Which solvable potential comes closest to a potential that changes its power?

In the continuum in three dimensions, H = −∇² + V(r) (ħ = 1, mass ½), with V(r) = 0.5√(1 + r⁴). With n radial nodes, bound the levels (n = 0, ℓ = 3), (n = 0, ℓ = 4), (n = 3, ℓ = 0) and (n = 0, ℓ = 6) by pointwise comparison with solvable potentials. Errors, in brackets, are relative to the kinetic energy.

Bounds are rounded outwards (lower ones down, upper ones up). Errors and the gap come from the printed numbers.

Let U be V plus the centrifugal term. If U − W ≥ c everywhere, min–max puts each level above c plus W's level, and U − W ≤ c puts it below. Each c is proved in interval arithmetic, for rounded parameters. Only some of the forms tried are listed. On each side the last is the best, leaving aside any that barely improves on a simpler one. Errors are measured from the middle of the node count's interval.

For n = 0, ℓ = 3, U = 0.5√(1 + r⁴) + 12/r², and a validated node count gives 6.41300 < E < 6.41301, with a kinetic energy near 3.16.
- The Coulomb form, W = s(s − 1)/r² − b/r, has the level −b²/(2n + 2s)². With s = 4 and b = 13.5: W = 12/r² − 13.5/r and U − W ≥ 8.548, tightest at r ≈ 2.4. Adding −(13.5/8)² ≈ −2.848 gives E ≥ 5.70 (23%).
- The oscillator form, W = s(s − 1)/r² + b²r², has the level b(4n + 2s + 1). With s = 4 and b = 0.703: W = 12/r² + 0.494209r² and U − W ≥ 0.0758, tightest at r ≈ 2.6. Adding 0.703·9 ≈ 6.3270 gives E ≥ 6.402 (0.35%).
- From below, the search found no gain from moving s away from 4 in the Coulomb and oscillator forms.
- Oscillator, with s = 4 and b = 0.708: W = 12/r² + 0.501264r² and U − W ≤ 0.5, tightest at r = 0. Adding 0.708·9 ≈ 6.372 gives E ≤ 6.88 (15%).
- Pseudoharmonic, with s = 4.04 and b = 0.708: W = 12.2816/r² + 0.501264r² and U − W ≤ −0.01306, tightest at r ≈ 2.3. Adding 0.708·9.08 ≈ 6.42864 gives E ≤ 6.4156 (0.082%).
The gap is 0.43%. This is how far the two best curves lie from U:
r | 1.3 | 1.9 | 2.4 | 3.1 | 3.7
probability inside r | 2% | 17% | 47% | 86% | 98%
oscillator, below | 0.0708 | 0.0131 | 0.0006 | 0.0058 | 0.0217
pseudoharmonic, above | 0.0189 | 0.0015 | 0.00003 | 0.0024 | 0.0066

For n = 0, ℓ = 4, U = 0.5√(1 + r⁴) + 20/r², and a validated node count gives 7.81684 < E < 7.81685, with a kinetic energy near 3.87.
- Coulomb, with s = 5 and b = 18.6: W = 20/r² − 18.6/r and U − W ≥ 10.565, tightest at r ≈ 2.7. Adding −(18.6/10)² ≈ −3.460 gives E ≥ 7.10 (19%).
- Oscillator, with s = 5 and b = 0.704: W = 20/r² + 0.495616r² and U − W ≥ 0.06606, tightest at r ≈ 2.7. Adding 0.704·11 ≈ 7.74400 gives E ≥ 7.8100 (0.18%).
- Oscillator, with s = 5 and b = 0.708: W = 20/r² + 0.501264r² and U − W ≤ 0.5, tightest at r = 0. Adding 0.708·11 ≈ 7.788 gives E ≤ 8.29 (12%).
- Pseudoharmonic, with s = 5.03 and b = 0.708: W = 20.2709/r² + 0.501264r² and U − W ≤ −0.01097, tightest at r ≈ 2.2. Adding 0.708·11.06 ≈ 7.83048 gives E ≤ 7.8196 (0.071%).

For n = 3, ℓ = 0, U = 0.5√(1 + r⁴), and a validated node count gives 10.6916 < E < 10.6917, with a kinetic energy near 5.28.
- Oscillator, with s = 1 and b = 0.706: W = 0.498436r² and U − W ≥ 0.0395, tightest at r ≈ 3.6. Adding 0.706·15 ≈ 10.5900 gives E ≥ 10.629 (1.2%).
- Oscillator, with s = 1 and b = 0.708: W = 0.501264r² and U − W ≤ 0.5, tightest at r = 0. Adding 0.708·15 ≈ 10.620 gives E ≤ 11.12 (8.1%).
- Pseudoharmonic, with s = 1.12 and b = 0.708: W = 0.1344/r² + 0.501264r² and U − W ≤ 0.073, tightest at r ≈ 0.95. Adding 0.708·15.24 ≈ 10.790 gives E ≤ 10.87 (3.4%).

For n = 0, ℓ = 6, U = 0.5√(1 + r⁴) + 42/r², and a validated node count gives 10.63362 < E < 10.63363, with a kinetic energy near 5.29.
- Coulomb, with s = 7 and b = 31: W = 42/r² − 31/r and U − W ≥ 14.827, tightest at r ≈ 3.1. Adding −(31/14)² ≈ −4.903 gives E ≥ 9.92 (13%).
- Oscillator, with s = 7 and b = 0.706: W = 42/r² + 0.498436r² and U − W ≥ 0.03951, tightest at r ≈ 3.6. Adding 0.706·15 ≈ 10.59000 gives E ≥ 10.6295 (0.078%).
- Oscillator, with s = 7 and b = 0.708: W = 42/r² + 0.501264r² and U − W ≤ 0.5, tightest at r = 0. Adding 0.708·15 ≈ 10.620 gives E ≤ 11.12 (9.2%).
- Pseudoharmonic, with s = 7.02 and b = 0.708: W = 42.2604/r² + 0.501264r² and U − W ≤ −0.00859, tightest at r ≈ 2.0. Adding 0.708·15.04 ≈ 10.64832 gives E ≤ 10.6398 (0.12%).

By these comparisons, the step from (n = 0, ℓ = 6) up to (n = 3, ℓ = 0) is between −0.02 and 0.25, which leaves their order open.